# Ruling out fractional charges with products of consecutive integers: H₁₀⁻ on a triangular lattice with spacing 1.05 Å

H₁₀⁻, on the sites (0,3), (1,0), (1,1), (1,2), (1,3), (2,0), (2,1), (2,2), (2,3), (3,2) of a triangular lattice (axes at 60°) with spacing 1.05 Å. We keep all 11 electrons, in 10 atom-centred combinations of ROHF/cc-pVDZ orbitals of the quartet. They are 1 = s(H1), 2 = s(H2), 3 = s(H3), 4 = s(H4), 5 = s(H5), 6 = s(H6), 7 = s(H7), 8 = s(H8), 9 = s(H9), 10 = s(H10). Only h_pp and the Coulomb integrals (pp|qq) are kept, with the mean field of the other repulsion integrals included in h.

H = Σ h_pq E_pq + ½ Σ (pq|rs) (E_pq E_rs − δ_qr E_ps), where E_pq = a†_p↑ a_q↑ + a†_p↓ a_q↓. It is defined by these rounded integrals, in units of 5 millihartree, with h_pq = h_qp and (pq|rs) = (qp|rs) = (rs|pq). Any others are zero.
h1,1 = −560, h2,2 = −500, h3,3 = −660, h4,4 = −737, h5,5 = −657, h6,6 = −577, h7,7 = −691, h8,8 = −716, h9,9 = −571, h10,10 = −538
(1,1|1,1) = 132, (1,1|2,2) = 35, (1,1|3,3) = 54, (1,1|4,4) = 83, (1,1|5,5) = 82, (1,1|6,6) = 36, (1,1|7,7) = 46, (1,1|8,8) = 53, (1,1|9,9) = 45, (1,1|10,10) = 36, (2,2|2,2) = 122, (2,2|3,3) = 77, (2,2|4,4) = 46, (2,2|5,5) = 32, (2,2|6,6) = 74, (2,2|7,7) = 52, (2,2|8,8) = 37, (2,2|9,9) = 28, (2,2|10,10) = 28, (3,3|3,3) = 148, (3,3|4,4) = 89, (3,3|5,5) = 48, (3,3|6,6) = 79, (3,3|7,7) = 83, (3,3|8,8) = 55, (3,3|9,9) = 37, (3,3|10,10) = 37, (4,4|4,4) = 182, (4,4|5,5) = 88, (4,4|6,6) = 54, (4,4|7,7) = 87, (4,4|8,8) = 88, (4,4|9,9) = 52, (4,4|10,10) = 47, (5,5|5,5) = 168, (5,5|6,6) = 36, (5,5|7,7) = 54, (5,5|8,8) = 86, (5,5|9,9) = 83, (5,5|10,10) = 52, (6,6|6,6) = 139, (6,6|7,7) = 86, (6,6|8,8) = 48, (6,6|9,9) = 32, (6,6|10,10) = 37, (7,7|7,7) = 167, (7,7|8,8) = 87, (7,7|9,9) = 46, (7,7|10,10) = 55, (8,8|8,8) = 162, (8,8|9,9) = 80, (8,8|10,10) = 80, (9,9|9,9) = 133, (9,9|10,10) = 74, (10,10|10,10) = 128

Proved bounds with decimals are rounded down, and the gaps between bounds come from the printed numbers. Means, estimates and other approximate numbers below are rounded one at a time, so a list of them can miss its exact total in the last digit, and one that shows as zero may just be small. The bounds and gains that are used to compare choices come from unrounded coefficients, so a proof with rounded ones can differ from them. Choices that are combined are tuned again together, so their gains do not simply add.

With no hopping, H depends only on the occupations n_p, which are 0, 1 or 2 and add up to 11:
H = Σ h_pp n_p + ½ Σ (pp|pp) n_p (n_p − 1) + Σ_{p<q} (pp|qq) n_p n_q.
Its lowest value E belongs to the best way of assigning whole electrons to the atoms' orbitals. Finding that is hard in general, and a lower bound that is to stay tight as a real molecule's bonds are pulled apart has to solve a problem of this type. The aim is to prove which assignment is best without listing them all.

## Letting the occupations be any real numbers

Eliminate n10 with the total, and complete the square in each of the others. The weights are all positive, and the constant that is left gives E ≥ −3582.01. All the squares vanish when every orbital has the same potential, as in electronegativity equalization, which happens at
n ≈ (1.28, 1.28, 1.10, 0.92, 0.90, 1.14, 0.91, 1.03, 1.22, 1.24).

## A good assignment

Rounding these so as to keep their total gives the occupations 2111111111, with the energy −3541. Now try moving one electron at a time.
From 2111111111, the best moves change the energy by −11 for 1 → 2, 2 for 1 → 6, −3 for 1 → 9 and −6 for 1 → 10. Take 1 → 2.
From 1211111111, the best moves change the energy by 11 for 2 → 1, 13 for 2 → 6, 8 for 2 → 9 and 5 for 2 → 10. None of them lowers it, so E ≤ −3552.

## Using that they are integers

Any sum q of occupations, with signs, is an integer, so (q − k)(q − k − 1) ≥ 0 for every integer k. Products of any two of the n_p and 2 − n_p are nonnegative too. We may subtract positive multiples of these from H, so long as its quadratic part stays positive, and complete the squares again. A product can help only if it is negative where the bound is now reached. And if the proof is to be exact, the product must be zero for the best assignment.

So in each round we use the unrounded occupations to evaluate (q − k)(q − k − 1) for every short sum q, with the k that makes it lowest, and every product of two of the n_p and 2 − n_p. Each table below has up to ten of the negative ones, picked to favour those that are short, strongly negative, and zero for our assignment. Rounding their tuned multiples can make the quadratic part negative, so we try five choices of safety margin and number of decimals, and keep the first whose bound rounds up to the highest integer.

## Round 1

With sums of up to four occupations, there are 2450 products to choose from.

| product | its value there | gain, if it alone is added (computed) |
| --- | --- | --- |
| (n1 − 1)(n1 − 2) | −0.20 | 3.2 |
| (n10 − 1)(n10 − 2) | −0.18 | 2.2 |
| (n2 − 1)(n2 − 2) | −0.20 | 2.8 |
| (n9 − 1)(n9 − 2) | −0.17 | 1.7 |
| (n1 + n10 − 2)(n1 + n10 − 3) | −0.25 | 5.4 |
| (n1 + n2 − 2)(n1 + n2 − 3) | −0.25 | 4.5 |
| (n1 + n9 − 2)(n1 + n9 − 3) | −0.25 | 5.0 |
| (n2 + n10 − 2)(n2 + n10 − 3) | −0.25 | 4.9 |
| (n2 + n9 − 2)(n2 + n9 − 3) | −0.25 | 4.9 |
| (n9 + n10 − 2)(n9 + n10 − 3) | −0.25 | 6.8 |

Each of these is zero for 1211111111.

Tuning all the multiples together, and leaving out those that add little, subtract
33(n1 − 1)(n1 − 2) + 19(n10 − 1)(n10 − 2) + 29(n2 − 1)(n2 − 2) + 14(n9 − 1)(n9 − 2) + 20(n9 + n10 − 2)(n9 + n10 − 3)
Completing the squares exactly then gives E ≥ −3564.84.

## Round 2

With the best multiples, the squares now vanish at n ≈ (1.00, 1.00, 1.31, 0.97, 1.18, 1.38, 0.91, 1.26, 1.00, 1.00).

| product | its value there | gain, if it alone is added (computed) |
| --- | --- | --- |
| (n3 − 1)(n3 − 2) | −0.21 | 2.7 |
| (n5 − 1)(n5 − 2) | −0.15 | 1.4 |
| (n6 − 1)(n6 − 2) | −0.24 | 3.5 |
| (n8 − 1)(n8 − 2) | −0.19 | 1.8 |
| (n1 + n6 − 2)(n1 + n6 − 3) | −0.24 | 1.2 |
| (n2 + n6 − 2)(n2 + n6 − 3) | −0.24 | 3.6 |
| (n3 + n5 − 2)(n3 + n5 − 3) | −0.25 | 2.9 |
| (n3 + n8 − 2)(n3 + n8 − 3) | −0.25 | 2.8 |
| (n5 + n6 − 2)(n5 + n6 − 3) | −0.25 | 3.2 |
| (n5 + n8 − 2)(n5 + n8 − 3) | −0.25 | 2.1 |

Each of these is zero for 1211111111.

Tuning all the multiples together, and leaving out those that add little, subtract in all
30(n1 − 1)(n1 − 2) + 26(n10 − 1)(n10 − 2) + 26(n2 − 1)(n2 − 2) + 22(n9 − 1)(n9 − 2) + 14(n9 + n10 − 2)(n9 + n10 − 3) + 10(n6 − 1)(n6 − 2) + 6(n8 − 1)(n8 − 2) + 11(n2 + n6 − 2)(n2 + n6 − 3) + 7(n3 + n8 − 2)(n3 + n8 − 3) + 6(n5 + n6 − 2)(n5 + n6 − 3)
Completing the squares exactly then gives E ≥ −3556.53.

## Round 3

With the best multiples the quadratic part becomes flat in some directions, so the bound is now reached on a whole line or plane, and what matters is a product's mean over a distribution there. The distribution that the products so far can't rule out has means and variances of about
(1.10, 1.19, 1.28, 0.98, 1.04, 1.01, 1.03, 1.10, 1.11, 1.16) and (0.09, 0.15, 0.06, 0.02, 0.03, 0.01, 0.00, 0.09, 0.10, 0.14).

| product | its mean there | gain, if it alone is added (computed) |
| --- | --- | --- |
| (n3 − 1)(n3 − 2) | −0.14 | 0.2 |
| (n1 + n10 − 2)(n1 + n10 − 3) | −0.17 | 0.2 |
| (n1 + n2 − 2)(n1 + n2 − 3) | −0.17 | 0.3 |
| (n2 + n3 − 2)(n2 + n3 − 3) | −0.22 | 1.9 |
| (n2 + n9 − 2)(n2 + n9 − 3) | −0.17 | 0.1 |
| (n3 + n10 − 2)(n3 + n10 − 3) | −0.19 | 0.2 |
| (n3 + n4 − 2)(n3 + n4 − 3) | −0.18 | 0.3 |
| (n3 + n5 − 2)(n3 + n5 − 3) | −0.21 | 0.4 |
| (n3 + n7 − 2)(n3 + n7 − 3) | −0.15 | 0.2 |
| (n8 + n10 − 2)(n8 + n10 − 3) | −0.18 | 0.3 |

Each of these is zero for 1211111111.

Tuning all the multiples together, and leaving out those that add little, subtract in all
28.9(n1 − 1)(n1 − 2) + 8.6(n10 − 1)(n10 − 2) + 5.8(n2 − 1)(n2 − 2) + 18.6(n9 − 1)(n9 − 2) + 13.5(n9 + n10 − 2)(n9 + n10 − 3) + 6.2(n6 − 1)(n6 − 2) + 21(n2 + n6 − 2)(n2 + n6 − 3) + 4.6(n5 + n6 − 2)(n5 + n6 − 3) + 5.9(n1 + n2 − 2)(n1 + n2 − 3) + 20.2(n2 + n3 − 2)(n2 + n3 − 3) + 2.2(n2 + n9 − 2)(n2 + n9 − 3) + 4.7(n3 + n4 − 2)(n3 + n4 − 3) + 3.3(n3 + n5 − 2)(n3 + n5 − 3) + 13.8(n8 + n10 − 2)(n8 + n10 − 3)
Completing the squares exactly then gives E ≥ −3552.85.

## Result

Every assignment has an integer energy, so the bound can be rounded up. That proves that E = −3552 exactly for this Hamiltonian, and that no assignment is better than 1211111111. Letting the occupations be any real numbers made the first bound too low by about 150 millihartree.

# The same method for H₁₀⁻ on a triangular lattice with spacing 1.30 Å

H₁₀⁻, on the sites (0,3), (1,0), (1,1), (1,2), (1,3), (2,0), (2,1), (2,2), (2,3), (3,2) of a triangular lattice (axes at 60°) with spacing 1.30 Å. We keep all 11 electrons, in 10 atom-centred combinations of ROHF/cc-pVDZ orbitals of the quartet. They are 1 = s(H1), 2 = s(H2), 3 = s(H3), 4 = s(H4), 5 = s(H5), 6 = s(H6), 7 = s(H7), 8 = s(H8), 9 = s(H9), 10 = s(H10). Only h_pp and the Coulomb integrals (pp|qq) are kept, with the mean field of the other repulsion integrals included in h.

H = Σ h_pq E_pq + ½ Σ (pq|rs) (E_pq E_rs − δ_qr E_ps), where E_pq = a†_p↑ a_q↑ + a†_p↓ a_q↓. It is defined by these rounded integrals, in units of 5 millihartree, with h_pq = h_qp and (pq|rs) = (qp|rs) = (rs|pq). Any others are zero.
h1,1 = −499, h2,2 = −448, h3,3 = −580, h4,4 = −641, h5,5 = −578, h6,6 = −512, h7,7 = −606, h8,8 = −629, h9,9 = −512, h10,10 = −478
(1,1|1,1) = 130, (1,1|2,2) = 30, (1,1|3,3) = 46, (1,1|4,4) = 72, (1,1|5,5) = 72, (1,1|6,6) = 30, (1,1|7,7) = 39, (1,1|8,8) = 45, (1,1|9,9) = 39, (1,1|10,10) = 30, (2,2|2,2) = 121, (2,2|3,3) = 68, (2,2|4,4) = 39, (2,2|5,5) = 26, (2,2|6,6) = 67, (2,2|7,7) = 45, (2,2|8,8) = 31, (2,2|9,9) = 23, (2,2|10,10) = 23, (3,3|3,3) = 139, (3,3|4,4) = 77, (3,3|5,5) = 40, (3,3|6,6) = 68, (3,3|7,7) = 72, (3,3|8,8) = 47, (3,3|9,9) = 31, (3,3|10,10) = 30, (4,4|4,4) = 162, (4,4|5,5) = 74, (4,4|6,6) = 46, (4,4|7,7) = 74, (4,4|8,8) = 75, (4,4|9,9) = 45, (4,4|10,10) = 39, (5,5|5,5) = 153, (5,5|6,6) = 30, (5,5|7,7) = 45, (5,5|8,8) = 73, (5,5|9,9) = 73, (5,5|10,10) = 45, (6,6|6,6) = 133, (6,6|7,7) = 74, (6,6|8,8) = 41, (6,6|9,9) = 27, (6,6|10,10) = 30, (7,7|7,7) = 151, (7,7|8,8) = 75, (7,7|9,9) = 39, (7,7|10,10) = 45, (8,8|8,8) = 149, (8,8|9,9) = 70, (8,8|10,10) = 70, (9,9|9,9) = 131, (9,9|10,10) = 67, (10,10|10,10) = 125

With no hopping, H depends only on the occupations n_p, which are 0, 1 or 2 and add up to 11:
H = Σ h_pp n_p + ½ Σ (pp|pp) n_p (n_p − 1) + Σ_{p<q} (pp|qq) n_p n_q.
Its lowest value E belongs to the best way of assigning whole electrons to the atoms' orbitals.

## Letting the occupations be any real numbers

Eliminate n10 with the total, and complete the square in each of the others. The weights are all positive, and the constant that is left gives E ≥ −3243.15. All the squares vanish when every orbital has the same potential, as in electronegativity equalization, which happens at
n ≈ (1.24, 1.24, 1.09, 0.91, 0.98, 1.14, 0.97, 1.01, 1.16, 1.26).

## A good assignment

Rounding these so as to keep their total gives the occupations 1111111112, with the energy −3210. Now try moving one electron at a time.
From 1111111112, the best moves change the energy by 8 for 10 → 1, −1 for 10 → 2, 8 for 10 → 6 and 7 for 10 → 9. Take 10 → 2.
From 1211111111, the best moves change the energy by 9 for 2 → 1, 9 for 2 → 6, 8 for 2 → 9 and 1 for 2 → 10. None of them lowers it, so E ≤ −3211.

## Round 1

With sums of up to four occupations, there are 2450 products to choose from.

| product | its value there | gain, if it alone is added (computed) |
| --- | --- | --- |
| (n1 − 1)(n1 − 2) | −0.18 | 2.5 |
| (n10 − 1)(n10 − 2) | −0.19 | 2.8 |
| (n2 − 1)(n2 − 2) | −0.18 | 2.4 |
| (n6 − 1)(n6 − 2) | −0.12 | 0.7 |
| (n9 − 1)(n9 − 2) | −0.13 | 0.9 |
| (n1 + n10 − 2)(n1 + n10 − 3) | −0.25 | 5.9 |
| (n1 + n2 − 2)(n1 + n2 − 3) | −0.25 | 5.6 |
| (n2 + n10 − 2)(n2 + n10 − 3) | −0.25 | 5.5 |
| (n2 + n9 − 2)(n2 + n9 − 3) | −0.24 | 3.4 |
| (n9 + n10 − 2)(n9 + n10 − 3) | −0.24 | 5.7 |

Each of these is zero for 1211111111.

Tuning all the multiples together, and leaving out those that add little, subtract
28(n1 − 1)(n1 − 2) + 14.5(n10 − 1)(n10 − 2) + 31.4(n2 − 1)(n2 − 2) + 21.3(n6 − 1)(n6 − 2) + 26.2(n9 + n10 − 2)(n9 + n10 − 3)
Completing the squares exactly then gives E ≥ −3224.99.

## Round 2

With the best multiples the quadratic part becomes flat in some directions, so the bound is now reached on a whole line or plane, and what matters is a product's mean over a distribution there. The distribution that the products so far can't rule out has means and variances of about
(1.00, 1.16, 1.27, 0.97, 1.16, 1.04, 1.07, 1.14, 1.13, 1.07) and (0.00, 0.13, 0.01, 0.00, 0.00, 0.03, 0.00, 0.02, 0.02, 0.06).

| product | its mean there | gain, if it alone is added (computed) |
| --- | --- | --- |
| (n3 − 1)(n3 − 2) | −0.19 | 1.8 |
| (n5 − 1)(n5 − 2) | −0.13 | 0.8 |
| (n8 − 1)(n8 − 2) | −0.10 | 0.2 |
| (n1 + n3 − 2)(n1 + n3 − 3) | −0.20 | 1.4 |
| (n3 + n5 − 2)(n3 + n5 − 3) | −0.24 | 2.8 |
| (n3 + n7 − 2)(n3 + n7 − 3) | −0.22 | 2.2 |
| (n3 + n8 − 2)(n3 + n8 − 3) | −0.24 | 1.8 |
| (n3 + n9 − 2)(n3 + n9 − 3) | −0.19 | 1.4 |
| (n5 + n9 − 2)(n5 + n9 − 3) | −0.20 | 2.8 |
| (n8 + n9 − 2)(n8 + n9 − 3) | −0.20 | 1.9 |

Each of these is zero for 1211111111.

Tuning all the multiples together, and leaving out those that add little, subtract in all
34(n1 − 1)(n1 − 2) + 23(n10 − 1)(n10 − 2) + 32(n2 − 1)(n2 − 2) + 20(n6 − 1)(n6 − 2) + 20(n9 + n10 − 2)(n9 + n10 − 3) + 10(n5 − 1)(n5 − 2) + 13(n3 + n7 − 2)(n3 + n7 − 3) + 11(n5 + n9 − 2)(n5 + n9 − 3) + 12(n8 + n9 − 2)(n8 + n9 − 3)
Completing the squares exactly then gives E ≥ −3218.27.

## Round 3

With the best multiples the quadratic part becomes flat in some directions, so the bound is now reached on a whole line or plane, and what matters is a product's mean over a distribution there. The distribution that the products so far can't rule out has means and variances of about
(1.00, 1.41, 1.05, 1.13, 1.00, 1.05, 0.96, 1.07, 1.00, 1.32) and (0.00, 0.24, 0.02, 0.00, 0.00, 0.05, 0.00, 0.07, 0.00, 0.22).

| product | its mean there | gain, if it alone is added (computed) |
| --- | --- | --- |
| (n4 − 1)(n4 − 2) | −0.12 | 0.7 |
| (n2 + n10 − 2)(n2 + n10 − 3) | −0.20 | 0.1 |
| (n2 + n6 − 2)(n2 + n6 − 3) | −0.18 | 0.8 |
| (n2 − n8)(n2 − n8 − 1) | −0.17 | 0.1 |
| (n8 + n10 − 2)(n8 + n10 − 3) | −0.19 | 1.8 |
| (n1 + n8 + n10 − 3)(n1 + n8 + n10 − 4) | −0.22 | 0.6 |
| (n2 + n10 − n4 − 1)(n2 + n10 − n4 − 2) | −0.24 | 0.2 |
| (n2 + n3 + n6 − 3)(n2 + n3 + n6 − 4) | −0.23 | 3.3 |
| (n2 + n6 − n8 − 1)(n2 + n6 − n8 − 2) | −0.24 | 0.7 |
| (n2 + n7 + n10 − 3)(n2 + n7 + n10 − 4) | −0.21 | 0.1 |

Each of these is zero for 1211111111.

Tuning all the multiples together, and leaving out those that add little, subtract in all
30.7(n1 − 1)(n1 − 2) + 14.7(n10 − 1)(n10 − 2) + 29.4(n2 − 1)(n2 − 2) + 19.7(n6 − 1)(n6 − 2) + 19.2(n9 + n10 − 2)(n9 + n10 − 3) + 10(n5 − 1)(n5 − 2) + 14.5(n3 + n7 − 2)(n3 + n7 − 3) + 9.7(n5 + n9 − 2)(n5 + n9 − 3) + 11.6(n8 + n9 − 2)(n8 + n9 − 3) + 7.9(n4 − 1)(n4 − 2) + 13.7(n8 + n10 − 2)(n8 + n10 − 3) + 3.1(n2 + n10 − n4 − 1)(n2 + n10 − n4 − 2) + 18(n2 + n3 + n6 − 3)(n2 + n3 + n6 − 4)
Completing the squares exactly then gives E ≥ −3212.15.

## Round 4

With the best multiples the quadratic part becomes flat in some directions, so the bound is now reached on a whole line or plane, and what matters is a product's mean over a distribution there. The distribution that the products so far can't rule out has means and variances of about
(1.07, 1.60, 1.03, 1.00, 1.06, 1.02, 0.97, 1.02, 1.00, 1.23) and (0.07, 0.24, 0.01, 0.00, 0.05, 0.02, 0.00, 0.00, 0.01, 0.18).

| product | its mean there | gain, if it alone is added (computed) |
| --- | --- | --- |
| (n1 + n2 − 2)(n1 + n2 − 3) | −0.16 | 0.4 |
| (n2 − n5)(n2 − n5 − 1) | −0.16 | 0.4 |
| (n5 + n10 − 2)(n5 + n10 − 3) | −0.15 | 0.7 |
| (n1 + n2 + n7 − 3)(n1 + n2 + n7 − 4) | −0.18 | 0.3 |
| (n1 + n2 + n9 − 3)(n1 + n2 + n9 − 4) | −0.19 | 0.6 |
| (n1 + n2 − n5 − 1)(n1 + n2 − n5 − 2) | −0.21 | 0.3 |
| (n2 + n6 − n5 − 1)(n2 + n6 − n5 − 2) | −0.19 | 0.5 |
| (n2 + n9 − n5 − 1)(n2 + n9 − n5 − 2) | −0.20 | 0.4 |
| (n3 + n5 + n10 − 3)(n3 + n5 + n10 − 4) | −0.19 | 0.6 |
| (n5 + n6 + n10 − 3)(n5 + n6 + n10 − 4) | −0.19 | 0.5 |

Each of these is zero for 1211111111.

Tuning all the multiples together, and leaving out those that add little, subtract in all
32(n1 − 1)(n1 − 2) + 9.8(n10 − 1)(n10 − 2) + 27.4(n2 − 1)(n2 − 2) + 19.3(n6 − 1)(n6 − 2) + 19(n9 + n10 − 2)(n9 + n10 − 3) + 10.5(n5 − 1)(n5 − 2) + 12.8(n3 + n7 − 2)(n3 + n7 − 3) + 9.8(n5 + n9 − 2)(n5 + n9 − 3) + 11.5(n8 + n9 − 2)(n8 + n9 − 3) + 7.1(n4 − 1)(n4 − 2) + 15.8(n8 + n10 − 2)(n8 + n10 − 3) + 3.2(n2 + n10 − n4 − 1)(n2 + n10 − n4 − 2) + 18.7(n2 + n3 + n6 − 3)(n2 + n3 + n6 − 4) + 3.3(n5 + n10 − 2)(n5 + n10 − 3) + 1.7(n1 + n2 + n7 − 3)(n1 + n2 + n7 − 4) + 2.7(n2 + n6 − n5 − 1)(n2 + n6 − n5 − 2)
Completing the squares exactly then gives E ≥ −3211.35.

## Result

Every assignment has an integer energy, so the bound can be rounded up. That proves that E = −3211 exactly for this Hamiltonian, and that no assignment is better than 1211111111. Letting the occupations be any real numbers made the first bound too low by about 161 millihartree.

# The same method for H₁₀⁻ on a triangular lattice with spacing 1.90 Å

H₁₀⁻, on the sites (0,3), (1,0), (1,1), (1,2), (1,3), (2,0), (2,1), (2,2), (2,3), (3,2) of a triangular lattice (axes at 60°) with spacing 1.90 Å. We keep all 11 electrons, in 10 atom-centred combinations of ROHF/cc-pVDZ orbitals of the quartet. They are 1 = s(H1), 2 = s(H2), 3 = s(H3), 4 = s(H4), 5 = s(H5), 6 = s(H6), 7 = s(H7), 8 = s(H8), 9 = s(H9), 10 = s(H10). Only h_pp and the Coulomb integrals (pp|qq) are kept, with the mean field of the other repulsion integrals included in h.

H = Σ h_pq E_pq + ½ Σ (pq|rs) (E_pq E_rs − δ_qr E_ps), where E_pq = a†_p↑ a_q↑ + a†_p↓ a_q↓. It is defined by these rounded integrals, in units of 5 millihartree, with h_pq = h_qp and (pq|rs) = (qp|rs) = (rs|pq). Any others are zero.
h1,1 = −394, h2,2 = −356, h3,3 = −448, h4,4 = −493, h5,5 = −448, h6,6 = −403, h7,7 = −469, h8,8 = −486, h9,9 = −407, h10,10 = −377
(1,1|1,1) = 121, (1,1|2,2) = 21, (1,1|3,3) = 32, (1,1|4,4) = 54, (1,1|5,5) = 54, (1,1|6,6) = 21, (1,1|7,7) = 28, (1,1|8,8) = 33, (1,1|9,9) = 28, (1,1|10,10) = 21, (2,2|2,2) = 123, (2,2|3,3) = 52, (2,2|4,4) = 28, (2,2|5,5) = 18, (2,2|6,6) = 52, (2,2|7,7) = 31, (2,2|8,8) = 21, (2,2|9,9) = 15, (2,2|10,10) = 16, (3,3|3,3) = 126, (3,3|4,4) = 55, (3,3|5,5) = 28, (3,3|6,6) = 52, (3,3|7,7) = 53, (3,3|8,8) = 33, (3,3|9,9) = 21, (3,3|10,10) = 21, (4,4|4,4) = 135, (4,4|5,5) = 54, (4,4|6,6) = 32, (4,4|7,7) = 54, (4,4|8,8) = 55, (4,4|9,9) = 32, (4,4|10,10) = 28, (5,5|5,5) = 133, (5,5|6,6) = 21, (5,5|7,7) = 32, (5,5|8,8) = 53, (5,5|9,9) = 55, (5,5|10,10) = 32, (6,6|6,6) = 118, (6,6|7,7) = 55, (6,6|8,8) = 29, (6,6|9,9) = 19, (6,6|10,10) = 21, (7,7|7,7) = 131, (7,7|8,8) = 56, (7,7|9,9) = 28, (7,7|10,10) = 32, (8,8|8,8) = 131, (8,8|9,9) = 53, (8,8|10,10) = 53, (9,9|9,9) = 123, (9,9|10,10) = 52, (10,10|10,10) = 126

With no hopping, H depends only on the occupations n_p, which are 0, 1 or 2 and add up to 11:
H = Σ h_pp n_p + ½ Σ (pp|pp) n_p (n_p − 1) + Σ_{p<q} (pp|qq) n_p n_q.
Its lowest value E belongs to the best way of assigning whole electrons to the atoms' orbitals.

## Letting the occupations be any real numbers

Eliminate n10 with the total, and complete the square in each of the others. The weights are all positive, and the constant that is left gives E ≥ −2665.51. All the squares vanish when every orbital has the same potential, as in electronegativity equalization, which happens at
n ≈ (1.22, 1.17, 1.07, 0.99, 1.02, 1.17, 1.03, 1.00, 1.19, 1.14).

## A good assignment

Rounding these so as to keep their total gives the occupations 2111111111, with the energy −2628. Now try moving one electron at a time.
From 2111111111, the best moves change the energy by 2 for 1 → 2, 6 for 1 → 3, −2 for 1 → 6 and 0 for 1 → 9. Take 1 → 6.
From 1111121111, the best moves change the energy by 2 for 6 → 1, 4 for 6 → 2, 8 for 6 → 3 and 2 for 6 → 9. None of them lowers it, so E ≤ −2630.

## Round 1

With sums of up to four occupations, there are 2450 products to choose from.

| product | its value there | gain, if it alone is added (computed) |
| --- | --- | --- |
| (n1 − 1)(n1 − 2) | −0.17 | 2.2 |
| (n10 − 1)(n10 − 2) | −0.12 | 1.0 |
| (n2 − 1)(n2 − 2) | −0.14 | 1.4 |
| (n6 − 1)(n6 − 2) | −0.14 | 1.2 |
| (n9 − 1)(n9 − 2) | −0.16 | 1.6 |
| (n1 + n2 − 2)(n1 + n2 − 3) | −0.24 | 4.0 |
| (n1 + n6 − 2)(n1 + n6 − 3) | −0.24 | 3.5 |
| (n1 + n9 − 2)(n1 + n9 − 3) | −0.24 | 4.0 |
| (n2 + n9 − 2)(n2 + n9 − 3) | −0.23 | 3.2 |
| (n6 + n9 − 2)(n6 + n9 − 3) | −0.23 | 3.0 |

Each of these is zero for 1111121111.

Tuning all the multiples together, and leaving out those that add little, subtract
30(n1 − 1)(n1 − 2) + 33(n10 − 1)(n10 − 2) + 35(n2 − 1)(n2 − 2) + 30(n6 − 1)(n6 − 2) + 32(n9 − 1)(n9 − 2)
Completing the squares exactly then gives E ≥ −2651.02.

## Round 2

With the best multiples the quadratic part becomes flat in some directions, so the bound is now reached on a whole line or plane, and what matters is a product's mean over a distribution there. The distribution that the products so far can't rule out has means and variances of about
(1.00, 1.00, 1.30, 1.08, 1.25, 1.01, 1.17, 1.18, 1.00, 1.00) and (0.00, 0.00, 0.00, 0.00, 0.00, 0.01, 0.00, 0.00, 0.00, 0.00).

| product | its mean there | gain, if it alone is added (computed) |
| --- | --- | --- |
| (n3 − 1)(n3 − 2) | −0.21 | 3.1 |
| (n5 − 1)(n5 − 2) | −0.19 | 2.8 |
| (n7 − 1)(n7 − 2) | −0.14 | 1.1 |
| (n8 − 1)(n8 − 2) | −0.15 | 1.4 |
| (n3 + n4 − 2)(n3 + n4 − 3) | −0.24 | 3.6 |
| (n3 + n5 − 2)(n3 + n5 − 3) | −0.25 | 3.9 |
| (n3 + n7 − 2)(n3 + n7 − 3) | −0.25 | 3.7 |
| (n3 + n8 − 2)(n3 + n8 − 3) | −0.25 | 4.1 |
| (n5 + n7 − 2)(n5 + n7 − 3) | −0.24 | 2.9 |
| (n5 + n8 − 2)(n5 + n8 − 3) | −0.25 | 3.5 |

Each of these is zero for 1111121111.

Tuning all the multiples together, and leaving out those that add little, subtract in all
35(n1 − 1)(n1 − 2) + 31(n10 − 1)(n10 − 2) + 34(n2 − 1)(n2 − 2) + 29(n6 − 1)(n6 − 2) + 34(n9 − 1)(n9 − 2) + 19(n5 − 1)(n5 − 2) + 17(n8 − 1)(n8 − 2) + 16(n3 + n4 − 2)(n3 + n4 − 3) + 12(n3 + n7 − 2)(n3 + n7 − 3)
Completing the squares exactly then gives E ≥ −2640.43.

## Round 3

With the best multiples the quadratic part becomes flat in some directions, so the bound is now reached on a whole line or plane, and what matters is a product's mean over a distribution there. The distribution that the products so far can't rule out has means and variances of about
(1.12, 1.04, 1.05, 1.07, 1.08, 1.26, 1.13, 1.01, 1.16, 1.09) and (0.10, 0.04, 0.05, 0.01, 0.07, 0.19, 0.02, 0.01, 0.13, 0.08).

| product | its mean there | gain, if it alone is added (computed) |
| --- | --- | --- |
| (n7 − 1)(n7 − 2) | −0.09 | 0.7 |
| (n1 + n10 − 2)(n1 + n10 − 3) | −0.16 | 0.1 |
| (n3 + n6 − 2)(n3 + n6 − 3) | −0.17 | 0.3 |
| (n5 + n6 − 2)(n5 + n6 − 3) | −0.19 | 0.1 |
| (n5 + n9 − 2)(n5 + n9 − 3) | −0.17 | 0.4 |
| (n6 + n10 − 2)(n6 + n10 − 3) | −0.21 | 0.0 |
| (n9 + n10 − 2)(n9 + n10 − 3) | −0.18 | 1.1 |
| (n3 + n6 + n7 − 3)(n3 + n6 + n7 − 4) | −0.24 | 0.7 |
| (n5 + n6 + n7 − 3)(n5 + n6 + n7 − 4) | −0.25 | 0.2 |
| (n6 + n7 + n10 − 3)(n6 + n7 + n10 − 4) | −0.25 | 0.1 |

Each of these is zero for 1111121111.

Tuning all the multiples together, and leaving out those that add little, subtract in all
37.1(n1 − 1)(n1 − 2) + 29.3(n10 − 1)(n10 − 2) + 31.9(n2 − 1)(n2 − 2) + 28.5(n6 − 1)(n6 − 2) + 30.8(n9 − 1)(n9 − 2) + 22.2(n5 − 1)(n5 − 2) + 19.4(n8 − 1)(n8 − 2) + 15.5(n3 + n4 − 2)(n3 + n4 − 3) + 8.7(n3 + n7 − 2)(n3 + n7 − 3) + 10(n7 − 1)(n7 − 2) + 9.9(n9 + n10 − 2)(n9 + n10 − 3) + 4.6(n3 + n6 + n7 − 3)(n3 + n6 + n7 − 4)
Completing the squares exactly then gives E ≥ −2637.70.

## Round 4

With the best multiples the quadratic part becomes flat in some directions, so the bound is now reached on a whole line or plane, and what matters is a product's mean over a distribution there. The distribution that the products so far can't rule out has means and variances of about
(1.08, 1.19, 1.07, 1.15, 1.02, 1.19, 1.02, 1.07, 1.21, 1.00) and (0.07, 0.15, 0.06, 0.03, 0.02, 0.16, 0.01, 0.07, 0.17, 0.00).

| product | its mean there | gain, if it alone is added (computed) |
| --- | --- | --- |
| (n4 − 1)(n4 − 2) | −0.10 | 0.6 |
| (n1 + n4 − 2)(n1 + n4 − 3) | −0.16 | 1.0 |
| (n2 + n6 − 2)(n2 + n6 − 3) | −0.18 | 0.7 |
| (n4 + n8 − 2)(n4 + n8 − 3) | −0.16 | 0.7 |
| (n8 + n9 − 2)(n8 + n9 − 3) | −0.17 | 0.4 |
| (n1 + n6 + n9 − 3)(n1 + n6 + n9 − 4) | −0.22 | 0.0 |
| (n2 + n3 + n6 − 3)(n2 + n3 + n6 − 4) | −0.22 | 2.0 |
| (n2 + n4 + n6 − 3)(n2 + n4 + n6 − 4) | −0.23 | 1.3 |
| (n2 + n6 + n9 − 3)(n2 + n6 + n9 − 4) | −0.21 | 0.4 |
| (n5 + n8 + n9 − 3)(n5 + n8 + n9 − 4) | −0.21 | 1.2 |

Each of these is zero for 1111121111.

Tuning all the multiples together, and leaving out those that add little, subtract in all
27(n1 − 1)(n1 − 2) + 29(n10 − 1)(n10 − 2) + 28(n2 − 1)(n2 − 2) + 21(n6 − 1)(n6 − 2) + 27(n9 − 1)(n9 − 2) + 16(n5 − 1)(n5 − 2) + 17(n8 − 1)(n8 − 2) + 14(n3 + n4 − 2)(n3 + n4 − 3) + 6(n3 + n7 − 2)(n3 + n7 − 3) + 11(n7 − 1)(n7 − 2) + 9(n9 + n10 − 2)(n9 + n10 − 3) + 8(n3 + n6 + n7 − 3)(n3 + n6 + n7 − 4) + 9(n1 + n4 − 2)(n1 + n4 − 3) + 2(n1 + n6 + n9 − 3)(n1 + n6 + n9 − 4) + 10(n2 + n3 + n6 − 3)(n2 + n3 + n6 − 4) + 7(n2 + n4 + n6 − 3)(n2 + n4 + n6 − 4) + 8(n5 + n8 + n9 − 3)(n5 + n8 + n9 − 4)
Completing the squares exactly then gives E ≥ −2633.94.

Before leaving any out or rounding, this round's tuning reached about −2632.88 (computed, not proved). We allow at most four rounds, so we stop here.

## Result

Every assignment has an integer energy, so the bound can be rounded up. That proves that −2633 ≤ E ≤ −2630 for this Hamiltonian, which leaves open whether 1111121111 is the best assignment.